Sum-rule bounds on the polarizability of phosphonium

Phosphonium, PH₄⁺, is a regular tetrahedron with twofold axes x, y and z. It has P–H = 1.41 Å. Ĥ is the Coulomb Hamiltonian of 8 electrons (10 more are frozen) in 8 orbitals: 3a₁² 2t₂⁶ of Hartree–Fock (RHF) in aug-cc-pVDZ, and the 4 virtual combinations spanning their coupled response to an electric field along z. Its rounded integrals define a finite-basis problem, not the continuum one. Energies are in Eh, with totals counted from E(RHF) = −342.787 Eh. The Fock levels are 3a₁ −1.172 (63% on P), 2t₂ −0.830 (54% on H), v₁ −0.052, v₂ −0.027 and v₃ 0.139. Percentages are uncertified weights of orbitals on sets of like atoms and, below, of vectors in excitations i → a of the RHF determinant (only the largest are listed).

ψ is the lowest of 468 ¹A states (in D₂). An excited state n, at ω above it, has strength s = |⟨n|Z|ψ⟩|², where Z sums the electrons' coordinates. Bound α_zz = 2Σs/ω in atomic units, from the sums m_k = Σsωᵏ, which are expectation values in ψ, and a sharp floor under ω. Bounds are rounded outwards. Widths are taken from the printed bounds; other table entries, intermediate steps and diagnostics use unrounded values.

Z takes ψ into 432 excited ¹B₁ states, as 52% 2t₂ → v₁ and 42% 2t₂ → v₂. The lowest (96% 2t₂ → v₁) has ω ≥ Δ = 0.487. Both ψ and Δ come from an untimed diagonalization, and are then verified. The sums are m₀ = 5.85531, m₁ = 3.33132, m₂ = 1.91830 and m₃ = 1.13374. Putting every ω at Δ gives Unsöld's α_zz ≤ 2m₀/Δ = 11.711/0.487 ≈ 24.1. The mean is a₁ = m₁/m₀ = 0.56894, so by convexity α_zz ≥ 11.711/0.56894 ≈ 20.58. With the variance b₁² = m₂/m₀ − a₁² ≈ 0.00393, the worst case is a 2×2 matrix with elements a₁, b₁ and a* that has one level at Δ. That needs a* = 0.487 + 0.00393/(0.56894 − 0.487) ≈ 0.535, so α_zz ≤ 11.711/(0.56894 − 0.00393/0.5349) ≈ 20.86. From m₃ the true element is a₂ ≈ 1.273, and 11.711/(0.56894 − 0.00393/1.273) > 20.695 is a lower bound again. In general the sums through m_2k fix k Lanczos steps, and α_zz = 2m₀/(a₁ − b₁²/(a₂ − b₂²/…)). As the derivatives of 1/ω alternate in sign, this is too low when cut off after a_k (Gauss), and too high when closed by the a* that puts a pole at Δ (Radau):
k | a_k | b_k | a* | α_zz ≥ | ≤ | width/middle
1 | 0.5689 | 0.06265 | 0.5349 | 20.58 | 20.86 | 1.4%
2 | 1.273 | 0.4359 | 0.7443 | 20.695 | 20.724 | 0.14%
3 | 1.847 | 0.4396 | 0.6624 | 20.7053 | 20.7074 | 0.010%

The 3 steps take 0.8 ms. At k = 2, Gauss puts the rounded strengths 5.810 at 0.563 and 0.045 at 1.279, and Radau 0.768 at 0.487, 5.068 at 0.578 and 0.019 at 1.522. The uncertified spectrum's main lines are 0.0412 at 0.518 (51% 2t₂ → v₁), 5.73 at 0.562 (52% 2t₂ → v₂) and 0.0451 at 0.990 (49% 3a₁ → v₃). Radau's pole at Δ gives 15% of its bound, but that level is dark. The upper side has 63% of the unrounded slack. The oscillator strengths sum to 2m₁ = 6.66, against 8 active electrons.

For comparison, coupled Hartree–Fock with all electrons and all of aug-cc-pVDZ gives α_zz = 20.7 (uncertified). At a frequency ν < 0.487, 2/ω becomes 1/(ω − ν) + 1/(ω + ν). At k = 3, the ν² coefficient of α_zz lies in [65.222, 65.308], and α_zz(ν) in:
ν | k = 1 | k = 2 | k = 3
0.15 | [22.12, 22.54] | [22.269, 22.323] | [22.2852, 22.2899]
0.29 | [27.8, 29.2] | [28.13, 28.37] | [28.178, 28.206]
0.44 | [51.2, 72.7] | [52.9, 59.0] | [53.2, 54.4]